Choosing among the T1 and T2′ conditions

Example 1: the cyanate ion, in 6-31G

The cyanate ion (CNO⁻, SMILES N#C[O-]). Its nuclei are fixed at these points, in Å:
N 0 0 −1.241
C 0 0 −0.073
O 0 0 1.14
We keep 16 electrons in 24 localized RHF/6-31G orbitals, and freeze 6 core electrons. Filled in Hartree–Fock: 1 = sp(N), 2 = σ(N–C), 3 = πx(N–C), 4 = πy(N–C), 5 = σ(C–O), 6 = sp(O), 7 = px(O), 8 = py(O). Empty: 9 = σ*(N–C), 10 = πx*(N–C), 11 = πy*(N–C), 12 = σ*(C–O). Outer (empty, and beyond the valence shells): 13–16 = s, px, py, pz on N; 17–20 = s, px, py, pz on C; 21–24 = s, px, py, pz on O.

H is the Hamiltonian in these orbitals, defined by its integrals rounded to doubles, and E₀ is its lowest singlet energy, in this finite basis and not the continuum. Energies are in millihartree, measured from the Hartree–Fock energy, rounded to −167.10798 hartree. Hartree–Fock means the solution that our iterations reach, which need not be the lowest. Bounds are proved, rounding errors included, and other numbers are only computed. The bounds are rounded outwards, and the windows between them come from the printed numbers. A solve can stop short of its optimum, usually by under 0.1 millihartree, so two solves of the same program can differ slightly.

A lower bound L comes from a semidefinite program that writes H − L as a sum of squares, plus terms that vanish at this electron number and spin. The P, Q and G conditions supply the squares O†O in which O is a sum of terms a_p a_q (P), of terms a†_p a†_q (Q), or of terms a†_p a_q and a constant (G). The T2′ condition supplies (C + u)†(C + u) + (C + v)(C + v)†, whose three-body parts cancel. Here C is a sum of cubic terms a†_p a_q a_r, and u and v are sums of single annihilators. The T1 condition supplies C†C + CC† with C a sum of terms a_p a_q a_r. For a singlet, T1 and T2′ each split by the spin of C, into a doublet and a quartet part. The quartet part of T2′ has no u or v, so it is plain T2. The dual program minimizes the energy over one- and two-electron density matrices that give the vanishing terms a zero mean and no allowed square a negative one. No real state need have these relaxed density matrices. A square's mean is a quadratic form in its coefficients, so each condition says that this form's matrix has no negative eigenvalue. To write it, we normal-order the terms with respect to Hartree–Fock, and count distinct products of spin-orbital operators as orthonormal.

An upper bound comes from a trial state, for which we try two or more choices of orbitals and starting point, suggested by a rough solve with the whole T2′ doublet, and keep the most promising. Apart from the bound, we compute the state's second-order perturbation correction, from a random sample of its terms if there are too many to sum.

A selected-CI trial state of about 500,000 determinants in localized orbitals gives E₀ ≤ −328.6, and second-order perturbation theory would lower its energy by 3.1. P and G alone give E₀ ≥ −436.3, so the window between the bounds is 107.7 wide.

P, Q, G and the whole T2′ doublet give E₀ ≥ −334.9, a window of 6.3. All of T1 and the T2 quartet add less than 0.1 to that.

In full, the cubic conditions have 4600 rows (T1 doublet), 2024 rows (T1 quartet), 13824 rows (T2′ doublet) and 6624 rows (T2 quartet), one for each independent cubic term. We now start again without them, and add only some at a time, chosen by where their three orbital indices lie. Each round tries several additions, and keeps the one that gains most per new row. We stop after nine rounds, or sooner if we have fewer than four additions to try, or if what is left to gain is under 3% of the rise from our first bound to the whole T2′ doublet's. The sets of orbitals are these.
set | what it holds | orbitals
occupied | the filled orbitals | 1–8
π | the π bonds and antibonds | 3, 4, 10, 11
N | the orbitals that involve N | 1–4, 9–11, 13–16

Before trying a change, we find the lowest and the fifth-lowest eigenvalue of the enlarged matrix at the present relaxed density matrices, in thousandths. A negative eigenvalue is a violation, and any above −0.05 is shown as 0.

For each cubic condition we consider all its rows, those with a repeated index, and those with at least one, two or three indices in each set. A round's candidates are the ones that would add at least 20 rows and at least 25% to our cubic rows, with only one of each size for each condition. If there are more than nine, we make a quick estimate of the lowest eigenvalue with each, and try the six with the lowest ratio of that to √(new rows), and three others at random. We also try Q in every round until we add it.

Round 1. We try Q and 9 of the 42 candidates.
addition | new rows | lowest eigenvalue | fifth
(a) Q, in full | 576 | −79.6 | −9.7
(b) T1 doublet, all three indices in the occupied set | 168 | 0 | 0
(c) T1 doublet, all three indices in the π set | 20 | −7.0 | 0
(d) T1 doublet, all three indices in the N set | 440 | −46.3 | −40.2
(e) T1 doublet, a repeated index | 552 | −71.0 | −69.3
(f) T1 quartet, at least two indices in the N set | 880 | −9.0 | −7.6
(g) T2′ doublet, all three indices in the π set | 64 | −18.5 | −9.2
(h) T2′ doublet, all three indices in the N set | 1331 | −68.5 | −22.5
(i) T2′ doublet, a repeated index | 1680 | −84.8 | −71.3
(j) T2 quartet, a repeated index | 552 | −6.8 | −1.1
Gains (here and below, from the unrounded bounds), largest first: (a) 21.5, (i) 20.2, (h) 15.5, (e) 9.7, (d) 7.5, (f) 3.2, (g) 0.90, (j) 0.64, (c) 0.12, (b) 0.00.
We add (a), which gives E₀ ≥ −414.8, a window of 86.2.

Round 2, with 576 rows of Q. We try 9 of the 42 candidates.
addition | new rows | lowest eigenvalue | fifth
(a) T1 doublet, at least one index in the occupied set | 3240 | −10.0 | −7.7
(b) T1 doublet, at least two indices in the π set | 340 | −5.9 | −1.9
(c) T2′ doublet, at least two indices in the occupied set | 3584 | −25.5 | −17.8
(d) T2′ doublet, at least one index in the occupied set | 9728 | −30.6 | −27.6
(e) T2′ doublet, at least two indices in the π set | 1024 | −9.7 | −6.1
(f) T2′ doublet, at least one index in the π set | 5824 | −27.9 | −17.5
(g) T2′ doublet, all three indices in the N set | 1331 | −11.5 | −6.8
(h) T2′ doublet, at least one index in the N set | 11627 | −30.5 | −28.4
(i) T2 quartet, all three indices in the occupied set | 224 | −3.2 | −0.5
Gains, largest first: (d) 76.3, (h) 57.0, (c) 42.4, (f) 33.3, (a) 13.8, (g) 9.3, (e) 2.0, (b) 0.26, (i) 0.12.
We add (c), which gives E₀ ≥ −372.4, a window of 43.8.

Round 3, with 576 rows of Q and 3584 rows of T2′ doublet. We try 9 of the 22 candidates.
addition | new rows | lowest eigenvalue | fifth
(a) T1 doublet, at least one index in the π set | 1940 | −1.5 | −1.1
(b) T1 doublet, at least two indices in the N set | 2013 | −2.4 | −1.7
(c) T1 doublet, in full | 4600 | −2.8 | −2.4
(d) T2′ doublet, at least one index in the occupied set | 6144 | −8.3 | −6.1
(e) T2′ doublet, at least one index in the π set | 3968 | −7.6 | −6.2
(f) T2′ doublet, all three indices in the N set | 931 | −5.6 | −2.9
(g) T2′ doublet, at least two indices in the N set | 4354 | −7.7 | −5.5
(h) T2′ doublet, a repeated index | 1120 | −3.5 | −2.6
(i) T2′ doublet, in full | 10240 | −10.2 | −7.7
Gains, largest first: (i) 37.5, (d) 33.9, (e) 22.4, (g) 20.3, (f) 10.5, (h) 8.9, (c) 6.2, (b) 1.6, (a) 0.53.
We add (f), which gives E₀ ≥ −361.9, a window of 33.3.

Round 4, with 576 rows of Q and 4515 rows of T2′ doublet. We try 9 of the 20 candidates.
addition | new rows | lowest eigenvalue | fifth
(a) T1 quartet, at least one index in the occupied set | 1464 | −1.7 | −0.8
(b) T1 quartet, at least one index in the N set | 1738 | −1.5 | −0.5
(c) T2′ doublet, at least one index in the occupied set | 5556 | −6.6 | −4.2
(d) T2′ doublet, at least one index in the π set | 3312 | −5.4 | −3.6
(e) T2′ doublet, at least two indices in the N set | 3423 | −3.7 | −2.6
(f) T2′ doublet, at least one index in the N set | 7608 | −6.2 | −4.4
(g) T2′ doublet, in full | 9309 | −8.1 | −5.4
(h) T2 quartet, at least two indices in the occupied set | 1696 | −1.2 | −0.1
(i) T2 quartet, at least one index in the occupied set | 4704 | −1.7 | −0.9
Gains, largest first: (g) 27.0, (c) 24.6, (f) 19.2, (d) 14.6, (e) 9.7, (i) 1.4, (a) 0.73, (h) 0.37, (b) 0.24.
We add (c), which gives E₀ ≥ −337.3, a window of 8.7.

Example 2: the molecule C₂H₅NO (SMILES N=CCO) with its N–C2–C3–O dihedral at 150°, in the valence orbitals of 6-31G

The definitions and methods carry over from above, with every symbol now referring to this example.

The molecule C₂H₅NO (SMILES N=CCO, with its heavy atoms numbered from the left), turned about its C2–C3 bond so that the dihedral N–C2–C3–O is 150° (from 0°). Its nuclei are fixed at these points, in Å:
N −0.944 −0.166 −1.508
C2 0.025 0.113 −0.76
C3 −0.208 0.199 0.713
O 0.92 −0.149 1.459
H5 −0.752 −0.216 −2.503
H6 1.056 0.308 −1.079
H7 −0.516 1.226 0.962
H8 −1.047 −0.465 0.976
H9 1.609 −0.371 0.812
We keep 24 electrons in 21 localized RHF/6-31G valence orbitals, freeze 8 core electrons and leave out everything beyond the span of the intrinsic atomic orbitals (built on a minimal ANO-RCC basis). Filled in Hartree–Fock: 1 = sp(N), 2 = σ(N–C2), 3 = π(N–C2), 4 = σ(N–H5), 5 = σ(C2–C3), 6 = σ(C2–H6), 7 = σ(C3–O), 8 = σ(C3–H7), 9 = σ(C3–H8), 10 = sp(O), 11 = p(O), 12 = σ(O–H9). Empty: 13 = σ*(N–C2), 14 = π*(N–C2), 15 = σ*(N–H5), 16 = σ*(C2–C3), 17 = σ*(C2–H6), 18 = σ*(C3–O), 19 = σ*(C3–H7), 20 = σ*(C3–H8), 21 = σ*(O–H9).

Energies are in millihartree, measured from the Hartree–Fock energy, rounded to −207.81275 hartree.

A selected-CI trial state of about 2 million determinants in localized orbitals gives E₀ ≤ −244.6, and second-order perturbation theory would lower its energy by 0.32. P and G alone give E₀ ≥ −363.5, so the window between the bounds is 118.9 wide.

P, Q, G and the whole T2′ doublet give E₀ ≥ −247.0, a window of 2.4. All of T1 and the T2 quartet add less than 0.1 to that.

In full, the cubic conditions have 3080 rows (T1 doublet), 1330 rows (T1 quartet), 9261 rows (T2′ doublet) and 4410 rows (T2 quartet), one for each independent cubic term. The sets of orbitals are these.
set | what it holds | orbitals
occupied | the filled orbitals | 1–12
π | the π bonds and antibonds | 3, 14
empty | the empty orbitals | 13–21
correlated | the orbitals whose occupation changes most in the trial state | 3, 14, 18

Round 1. We try Q and 9 of the 47 candidates.
addition | new rows | lowest eigenvalue | fifth
(a) Q, in full | 441 | −77.6 | −20.8
(b) T1 doublet, a repeated index | 420 | −65.8 | −62.2
(c) T1 quartet, at least one index in the π set | 361 | −15.1 | −11.5
(d) T2′ doublet, at least two indices in the occupied set | 5616 | −49.6 | −42.1
(e) T2′ doublet, at least two indices in the π set | 236 | −51.2 | −25.7
(f) T2′ doublet, at least two indices in the correlated set | 513 | −52.3 | −26.7
(g) T2′ doublet, a repeated index | 1281 | −91.1 | −74.0
(h) T2′ doublet, in full | 9261 | −105.4 | −85.1
(i) T2 quartet, at least two indices in the π set | 97 | −37.9 | −14.7
(j) T2 quartet, at least two indices in the correlated set | 225 | −38.5 | −15.5
Gains (here and below, from the unrounded bounds), largest first: (h) 116, (d) 94.3, (g) 49.5, (a) 41.1, (b) 18.0, (f) 8.5, (c) 7.0, (e) 7.0, (j) 3.9, (i) 3.7.
We add (a), which gives E₀ ≥ −322.4, a window of 77.8.

Round 2, with 441 rows of Q. We try 9 of the 47 candidates.
addition | new rows | lowest eigenvalue | fifth
(a) T1 doublet, at least two indices in the empty set | 1212 | −8.0 | −6.3
(b) T1 quartet, at least one index in the occupied set | 1246 | −7.1 | −4.6
(c) T2′ doublet, at least two indices in the π set | 236 | −7.3 | −3.0
(d) T2′ doublet, at least one index in the π set | 2402 | −24.8 | −13.2
(e) T2′ doublet, at least two indices in the empty set | 3645 | −31.8 | −21.6
(f) T2′ doublet, at least one index in the empty set | 7533 | −39.7 | −32.4
(g) T2′ doublet, at least one index in the correlated set | 3429 | −26.4 | −15.9
(h) T2′ doublet, a repeated index | 1281 | −15.7 | −12.4
(i) T2 quartet, at least one index in the occupied set | 4086 | −10.9 | −10.2
Gains, largest first: (f) 73.8, (e) 52.5, (i) 35.0, (g) 24.6, (h) 19.7, (d) 16.5, (b) 11.4, (a) 6.9, (c) 1.0.
We add (h), which gives E₀ ≥ −302.6, a window of 58.0.

Round 3, with 441 rows of Q and 1281 rows of T2′ doublet. We try 9 of the 36 candidates.
addition | new rows | lowest eigenvalue | fifth
(a) T1 quartet, at least one index in the π set | 361 | −2.9 | −1.4
(b) T2′ doublet, all three indices in the occupied set | 1320 | −5.4 | −4.1
(c) T2′ doublet, at least two indices in the occupied set | 4884 | −23.7 | −16.8
(d) T2′ doublet, at least one index in the π set | 2166 | −17.5 | −11.2
(e) T2′ doublet, at least two indices in the empty set | 3096 | −22.6 | −15.7
(f) T2′ doublet, at least one index in the empty set | 6660 | −25.5 | −21.5
(g) T2′ doublet, at least two indices in the correlated set | 330 | −7.3 | −5.1
(h) T2′ doublet, at least one index in the correlated set | 3084 | −18.7 | −14.3
(i) T2 quartet, a repeated index | 420 | −0.3 | 0
Gains, largest first: (f) 55.3, (c) 46.2, (e) 43.0, (h) 30.6, (d) 19.0, (g) 10.7, (b) 3.4, (a) 1.1, (i) 0.00.
We add (g), which gives E₀ ≥ −291.9, a window of 47.3.

Round 4, with 441 rows of Q and 1611 rows of T2′ doublet. We try 9 of the 33 candidates.
addition | new rows | lowest eigenvalue | fifth
(a) T1 quartet, in full | 1330 | −3.1 | −2.6
(b) T2′ doublet, at least two indices in the occupied set | 4752 | −19.7 | −13.8
(c) T2′ doublet, at least one index in the occupied set | 7188 | −21.0 | −17.5
(d) T2′ doublet, at least one index in the π set | 1836 | −11.4 | −7.7
(e) T2′ doublet, at least two indices in the empty set | 2898 | −19.2 | −12.5
(f) T2′ doublet, at least one index in the empty set | 6330 | −21.6 | −17.0
(g) T2′ doublet, in full | 7650 | −22.0 | −17.8
(h) T2 quartet, at least one index in the π set | 1161 | −2.5 | −1.5
(i) T2 quartet, a repeated index | 420 | 0 | 0
Gains, largest first: (g) 44.9, (c) 44.7, (f) 44.5, (b) 36.9, (e) 34.4, (d) 8.3, (a) 3.3, (h) 0.82, (i) 0.01.
We add (e), which gives E₀ ≥ −257.4, a window of 12.8.

Round 5, with 441 rows of Q and 4509 rows of T2′ doublet. We try 9 of the 19 candidates.
addition | new rows | lowest eigenvalue | fifth
(a) T1 doublet, at least two indices in the occupied set | 1868 | −0.1 | 0
(b) T1 doublet, at least one index in the occupied set | 2840 | −1.6 | −0.5
(c) T1 doublet, at least one index in the correlated set | 1142 | −1.5 | 0
(d) T1 quartet, at least one index in the occupied set | 1246 | −1.0 | −0.6
(e) T2′ doublet, all three indices in the occupied set | 1320 | −1.5 | −0.8
(f) T2′ doublet, in full | 4752 | −4.5 | −3.1
(g) T2′ doublet, at least one index in the empty set | 3432 | −3.4 | −2.8
(h) T2′ doublet, at least one index in the correlated set | 1452 | −3.0 | −1.6
(i) T2 quartet, at least one index in the π set | 1161 | −0.3 | 0
Gains, largest first: (f) 10.4, (g) 10.1, (h) 2.3, (e) 2.0, (b) 0.35, (d) 0.34, (c) 0.07, (i) 0.01, (a) 0.00.
We add (g), which gives E₀ ≥ −247.3, a window of 2.7.

Example 3: fulminic acid with its C–N bond stretched to 1.55 Å, in 6-31G

The definitions and methods carry over from above, with every symbol now referring to this example.

Fulminic acid (CHNO, SMILES C#[N+][O-]), with its C–N bond stretched from 1.15 to 1.55 Å. Its nuclei are fixed at these points, in Å:
C 0 0 1.438
N 0 0 −0.112
O 0 0 −1.29
H 0 0 2.48
We keep 16 electrons in 26 localized RHF/6-31G orbitals, and freeze 6 core electrons. Filled in Hartree–Fock: 1 = σ(C–N), 2 = πx(C–N), 3 = πy(C–N), 4 = σ(C–H), 5 = σ(N–O), 6 = s(O), 7 = px(O), 8 = py(O). Empty: 9 = σ*(C–N), 10 = πx*(C–N–O), 11 = πy*(C–N–O), 12 = σ*(C–H), 13 = σ*(N–O). Outer (empty, and beyond the valence shells): 14–17 = s, px, py, pz on C; 18–21 = s, px, py, pz on N; 22–25 = s, px, py, pz on O; 26 = s on H.

Energies are in millihartree, measured from the Hartree–Fock energy, rounded to −167.32262 hartree.

A selected-CI trial state of about 1 million determinants in localized orbitals gives E₀ ≤ −452.4, and second-order perturbation theory would lower its energy by 4.8. P and G alone give E₀ ≥ −616.5, so the window between the bounds is 164.1 wide.

P, Q, G and the whole T2′ doublet give E₀ ≥ −464.8, a window of 12.4. With all of T1 and the T2 quartet as well, E₀ ≥ −464.6, a window of 12.2.

In full, the cubic conditions have 5850 rows (T1 doublet), 2600 rows (T1 quartet), 17576 rows (T2′ doublet) and 8450 rows (T2 quartet), one for each independent cubic term. The sets of orbitals are these.
set | what it holds | orbitals
occupied | the filled orbitals | 1–8
π | the π bonds and antibonds | 2, 3, 10, 11
valence | the valence orbitals | 1–13
correlated | the orbitals whose occupation changes most in the trial state | 2, 3, 7, 8, 10, 11

Round 1. We try Q and 9 of the 54 candidates.
addition | new rows | lowest eigenvalue | fifth
(a) Q, in full | 676 | −152.1 | −25.6
(b) T1 doublet, all three indices in the valence set | 728 | −146.3 | −80.6
(c) T1 doublet, all three indices in the correlated set | 70 | −43.1 | −11.6
(d) T1 doublet, a repeated index | 650 | −131.9 | −124.9
(e) T1 quartet, in full | 2600 | −31.6 | −30.2
(f) T2′ doublet, all three indices in the valence set | 2197 | −179.0 | −159.1
(g) T2′ doublet, all three indices in the correlated set | 216 | −92.2 | −66.4
(h) T2 quartet, at least one index in the occupied set | 5696 | −52.2 | −40.5
(i) T2 quartet, at least one index in the valence set | 7436 | −52.5 | −41.0
(j) T2 quartet, all three indices in the correlated set | 90 | −34.4 | −25.8
Gains (here and below, from the unrounded bounds), largest first: (f) 66.1, (i) 55.7, (h) 47.8, (a) 44.7, (b) 33.3, (e) 20.9, (d) 11.2, (g) 8.0, (j) 3.4, (c) 1.2.
We add (a), which gives E₀ ≥ −571.8, a window of 119.4.

Round 2, with 676 rows of Q. We try 9 of the 54 candidates.
addition | new rows | lowest eigenvalue | fifth
(a) T1 doublet, at least two indices in the occupied set | 1320 | −10.7 | −3.5
(b) T1 doublet, all three indices in the valence set | 728 | −20.0 | −11.9
(c) T1 doublet, all three indices in the correlated set | 70 | −8.7 | −1.1
(d) T2′ doublet, at least two indices in the occupied set | 3968 | −39.8 | −14.7
(e) T2′ doublet, all three indices in the valence set | 2197 | −45.4 | −29.2
(f) T2′ doublet, all three indices in the correlated set | 216 | −20.2 | −10.1
(g) T2 quartet, at least one index in the π set | 3368 | −16.1 | −12.3
(h) T2 quartet, all three indices in the valence set | 1014 | −13.5 | −12.3
(i) T2 quartet, all three indices in the correlated set | 90 | −7.7 | −3.0
Gains, largest first: (d) 36.1, (e) 31.7, (h) 10.5, (g) 9.1, (b) 5.7, (f) 1.5, (a) 0.97, (i) 0.40, (c) 0.20.
We add (e), which gives E₀ ≥ −540.1, a window of 87.7.

Round 3, with 676 rows of Q and 2197 rows of T2′ doublet. We try 9 of the 37 candidates.
addition | new rows | lowest eigenvalue | fifth
(a) T1 quartet, at least one index in the π set | 1060 | −1.2 | −0.2
(b) T1 quartet, in full | 2600 | −3.3 | −2.2
(c) T2′ doublet, at least one index in the occupied set | 9672 | −16.5 | −14.4
(d) T2′ doublet, at least two indices in the π set | 624 | −5.8 | −2.9
(e) T2′ doublet, at least one index in the π set | 5460 | −12.2 | −11.1
(f) T2′ doublet, at least two indices in the valence set | 6591 | −14.5 | −11.0
(g) T2′ doublet, at least two indices in the correlated set | 1404 | −8.4 | −4.4
(h) T2′ doublet, at least one index in the correlated set | 7722 | −14.4 | −13.4
(i) T2 quartet, at least one index in the valence set | 7436 | −3.7 | −3.2
Gains, largest first: (c) 67.4, (f) 57.8, (h) 53.7, (e) 35.9, (g) 14.2, (i) 11.9, (d) 6.6, (b) 2.2, (a) 0.07.
We add (d), which gives E₀ ≥ −533.4, a window of 81.0.

Round 4, with 676 rows of Q and 2821 rows of T2′ doublet. We try 9 of the 33 candidates.
addition | new rows | lowest eigenvalue | fifth
(a) T1 doublet, at least one index in the occupied set | 3912 | −3.7 | −2.4
(b) T1 doublet, at least one index in the valence set | 5122 | −4.1 | −3.2
(c) T1 quartet, in full | 2600 | −3.0 | −1.7
(d) T2′ doublet, at least two indices in the occupied set | 2340 | −7.1 | −4.3
(e) T2′ doublet, at least one index in the occupied set | 9204 | −14.7 | −11.0
(f) T2′ doublet, at least one index in the π set | 4836 | −10.4 | −6.0
(g) T2′ doublet, at least two indices in the valence set | 5967 | −12.1 | −8.9
(h) T2′ doublet, at least one index in the valence set | 12558 | −16.7 | −12.2
(i) T2′ doublet, at least one index in the correlated set | 7098 | −11.8 | −8.9
Gains, largest first: (h) 68.1, (e) 62.6, (g) 51.2, (i) 47.0, (f) 29.3, (d) 24.5, (b) 7.2, (a) 2.3, (c) 1.6.
We add (d), which gives E₀ ≥ −509.0, a window of 56.6.

Round 5, with 676 rows of Q and 5161 rows of T2′ doublet. We try 9 of the 25 candidates.
addition | new rows | lowest eigenvalue | fifth
(a) T1 doublet, at least two indices in the occupied set | 1320 | 0 | 0
(b) T1 doublet, at least one index in the valence set | 5122 | −2.6 | −2.1
(c) T2′ doublet, at least one index in the occupied set | 6864 | −7.8 | −6.4
(d) T2′ doublet, at least one index in the π set | 3900 | −6.7 | −4.0
(e) T2′ doublet, at least two indices in the valence set | 3627 | −6.7 | −4.0
(f) T2′ doublet, at least one index in the valence set | 10218 | −10.0 | −7.9
(g) T2′ doublet, at least one index in the correlated set | 5382 | −7.4 | −4.9
(h) T2′ doublet, in full | 12415 | −10.1 | −7.9
(i) T2 quartet, at least one index in the occupied set | 5696 | −1.7 | −0.8
Gains, largest first: (h) 44.1, (f) 43.7, (c) 38.2, (g) 32.1, (e) 26.7, (d) 24.2, (b) 4.0, (i) 1.1, (a) 0.00.
We add (e), which gives E₀ ≥ −482.3, a window of 29.9.

Round 6, with 676 rows of Q and 8788 rows of T2′ doublet. We try 9 of the 18 candidates.
addition | new rows | lowest eigenvalue | fifth
(a) T1 doublet, at least one index in the valence set | 5122 | −1.6 | −1.4
(b) T1 doublet, at least one index in the correlated set | 3190 | −1.5 | −1.2
(c) T2′ doublet, at least one index in the occupied set | 4056 | −4.3 | −2.3
(d) T2′ doublet, at least one index in the valence set | 6591 | −4.6 | −2.6
(e) T2′ doublet, at least one index in the correlated set | 3042 | −4.0 | −2.3
(f) T2′ doublet, in full | 8788 | −4.7 | −2.7
(g) T2 quartet, at least one index in the occupied set | 5696 | −0.3 | 0
(h) T2 quartet, at least two indices in the valence set | 4225 | −0.3 | 0
(i) T2 quartet, in full | 8450 | −0.4 | 0
Gains, largest first: (f) 17.4, (d) 17.0, (c) 14.2, (e) 11.8, (a) 1.3, (b) 0.52, (h) 0.01, (i) 0.01, (g) 0.00.
We add (e), which gives E₀ ≥ −470.5, a window of 18.1.

Round 7, with 676 rows of Q and 11830 rows of T2′ doublet. We try 9 of the 12 candidates.
addition | new rows | lowest eigenvalue | fifth
(a) T1 doublet, at least one index in the occupied set | 3912 | −0.2 | 0
(b) T1 doublet, at least one index in the valence set | 5122 | −0.8 | −0.5
(c) T1 doublet, at least one index in the correlated set | 3190 | −0.5 | −0.4
(d) T1 doublet, in full | 5850 | −0.9 | −0.6
(e) T2′ doublet, at least one index in the valence set | 3549 | −1.5 | −0.5
(f) T2′ doublet, in full | 5746 | −1.8 | −0.6
(g) T2 quartet, at least one index in the valence set | 7436 | 0 | 0
(h) T2 quartet, at least one index in the correlated set | 4650 | 0 | 0
(i) T2 quartet, in full | 8450 | −0.1 | 0
Gains, largest first: (f) 5.6, (e) 5.2, (d) 0.57, (b) 0.40, (c) 0.02, (a) 0.00, (g) 0.00, (h) 0.00, (i) 0.00.
We add (e), which gives E₀ ≥ −465.3, a window of 12.9.

Example 4: fulminic acid with its N–O bond stretched to 1.55 Å, in 6-31G

The definitions and methods carry over from above, with every symbol now referring to this example.

Fulminic acid (CHNO, SMILES C#[N+][O-]), with its N–O bond stretched from 1.18 to 1.55 Å. Its nuclei are fixed at these points, in Å:
C 0 0 1.302
N 0 0 0.15
O 0 0 −1.4
H 0 0 2.345
We keep 16 electrons in 26 localized RHF/6-31G orbitals, and freeze 6 core electrons. Filled in Hartree–Fock: 1 = σ(C–N), 2 = πx(C–N), 3 = πy(C–N), 4 = σ(C–H), 5 = σ(N–O), 6 = s(O), 7 = px(O), 8 = py(O). Empty: 9 = σ*(C–N), 10 = πx*(C–N), 11 = πy*(C–N), 12 = σ*(C–H), 13 = σ*(N–O). Outer (empty, and beyond the valence shells): 14–17 = s, px, py, pz on C; 18–21 = s, px, py, pz on N; 22–25 = s, px, py, pz on O; 26 = s on H.

Energies are in millihartree, measured from the Hartree–Fock energy, rounded to −167.52143 hartree.

A selected-CI trial state of about 500,000 determinants in localized orbitals gives E₀ ≤ −353.1, and second-order perturbation theory would lower its energy by 3.3. P, Q and G give E₀ ≥ −452.3, so the window between the bounds is 99.2 wide.

P, Q, G and the whole T2′ doublet give E₀ ≥ −361.7, a window of 8.6. With all of T1 and the T2 quartet as well, E₀ ≥ −361.5, a window of 8.4.

In full, the cubic conditions have 5850 rows (T1 doublet), 2600 rows (T1 quartet), 17576 rows (T2′ doublet) and 8450 rows (T2 quartet), one for each independent cubic term. The sets of orbitals are these.
set | what it holds | orbitals
occupied | the filled orbitals | 1–8
empty | the empty orbitals | 9–26
π | the π bonds and antibonds | 2, 3, 10, 11
correlated | the orbitals whose occupation changes most in the trial state | 2, 3, 5, 10, 11, 13

Round 1. We try 9 of the 54 candidates.
addition | new rows | lowest eigenvalue | fifth
(a) T1 doublet, at least one index in the empty set | 5682 | −11.4 | −8.8
(b) T1 doublet, at least one index in the π set | 2308 | −14.4 | −8.4
(c) T1 quartet, at least two indices in the π set | 136 | −0.7 | 0
(d) T2′ doublet, at least two indices in the occupied set | 3968 | −31.0 | −16.3
(e) T2′ doublet, at least one index in the occupied set | 11744 | −46.1 | −35.2
(f) T2′ doublet, all three indices in the correlated set | 216 | −8.2 | −3.8
(g) T2′ doublet, at least two indices in the correlated set | 2376 | −27.3 | −14.8
(h) T2′ doublet, at least one index in the correlated set | 9576 | −43.8 | −33.7
(i) T2 quartet, all three indices in the correlated set | 90 | −5.0 | 0
Gains (here and below, from the unrounded bounds), largest first: (e) 84.6, (h) 60.5, (d) 37.8, (a) 19.1, (g) 16.2, (b) 6.9, (f) 0.67, (i) 0.27, (c) 0.00.
We add (d), which gives E₀ ≥ −414.5, a window of 61.4.

Round 2, with 3968 rows of T2′ doublet. We try 9 of the 30 candidates.
addition | new rows | lowest eigenvalue | fifth
(a) T1 doublet, at least one index in the correlated set | 3190 | −5.5 | −3.5
(b) T1 quartet, at least one index in the occupied set | 1784 | −3.2 | −1.5
(c) T1 quartet, at least one index in the π set | 1060 | −1.2 | −0.5
(d) T2′ doublet, at least one index in the occupied set | 7776 | −15.3 | −10.5
(e) T2′ doublet, in full | 13608 | −20.1 | −13.1
(f) T2′ doublet, at least one index in the π set | 4904 | −13.8 | −10.4
(g) T2′ doublet, at least two indices in the correlated set | 1458 | −13.8 | −6.6
(h) T2′ doublet, at least one index in the correlated set | 6858 | −18.7 | −11.9
(i) T2′ doublet, a repeated index | 1368 | −7.7 | −4.4
Gains, largest first: (e) 52.8, (d) 46.8, (h) 42.8, (f) 29.4, (g) 17.7, (i) 15.4, (a) 3.3, (b) 1.1, (c) 0.04.
We add (g), which gives E₀ ≥ −396.8, a window of 43.7.

Round 3, with 5426 rows of T2′ doublet. We try 9 of the 24 candidates.
addition | new rows | lowest eigenvalue | fifth
(a) T1 doublet, at least one index in the occupied set | 3912 | −2.2 | −1.8
(b) T1 doublet, at least two indices in the empty set | 4530 | −1.2 | 0
(c) T2′ doublet, at least one index in the occupied set | 6750 | −6.9 | −4.9
(d) T2′ doublet, at least one index in the correlated set | 5400 | −5.7 | −4.6
(e) T2′ doublet, in full | 12150 | −8.6 | −6.5
(f) T2′ doublet, at least one index in the π set | 3600 | −5.3 | −3.3
(g) T2 quartet, at least two indices in the occupied set | 1880 | −1.9 | 0
(h) T2 quartet, at least two indices in the empty set | 6570 | −0.7 | −0.5
(i) T2 quartet, at least one index in the correlated set | 4650 | −0.6 | −0.3
Gains, largest first: (e) 35.1, (c) 31.6, (d) 25.1, (f) 16.1, (a) 1.7, (g) 0.80, (h) 0.52, (i) 0.19, (b) 0.13.
We add (c), which gives E₀ ≥ −365.2, a window of 12.1.

Round 4, with 12176 rows of T2′ doublet. We try 9 of the 12 candidates.
addition | new rows | lowest eigenvalue | fifth
(a) T1 doublet, at least one index in the occupied set | 3912 | −0.6 | 0
(b) T1 doublet, at least one index in the empty set | 5682 | −1.0 | −0.5
(c) T1 doublet, in full | 5850 | −1.0 | −0.6
(d) T2 quartet, at least one index in the occupied set | 5696 | −0.2 | 0
(e) T2 quartet, at least two indices in the empty set | 6570 | −0.2 | 0
(f) T2 quartet, at least one index in the empty set | 8226 | −0.3 | 0
(g) T2 quartet, at least one index in the π set | 3368 | −0.1 | 0
(h) T2 quartet, at least one index in the correlated set | 4650 | −0.1 | 0
(i) T2 quartet, in full | 8450 | −0.3 | 0
Gains, largest first: (c) 0.28, (b) 0.27, (a) 0.03, (f) 0.01, (i) 0.01, (d) 0.00, (e) 0.00, (g) 0.00, (h) 0.00.
We add (c), which gives E₀ ≥ −364.9, a window of 11.8.

Round 5, with 12176 rows of T2′ doublet and 5850 rows of T1 doublet.
addition | new rows | lowest eigenvalue | fifth
(a) T2′ doublet, in full | 5400 | −1.0 | −0.6
(b) T2 quartet, at least one index in the occupied set | 5696 | 0 | 0
(c) T2 quartet, at least two indices in the empty set | 6570 | 0 | 0
(d) T2 quartet, at least one index in the empty set | 8226 | −0.1 | 0
(e) T2 quartet, at least one index in the correlated set | 4650 | 0 | 0
(f) T2 quartet, in full | 8450 | −0.1 | 0
Gains, largest first: (a) 3.5, (b) 0.00, (c) 0.00, (d) 0.00, (e) 0.00, (f) 0.00.
We add (a), which gives E₀ ≥ −361.5, a window of 8.4.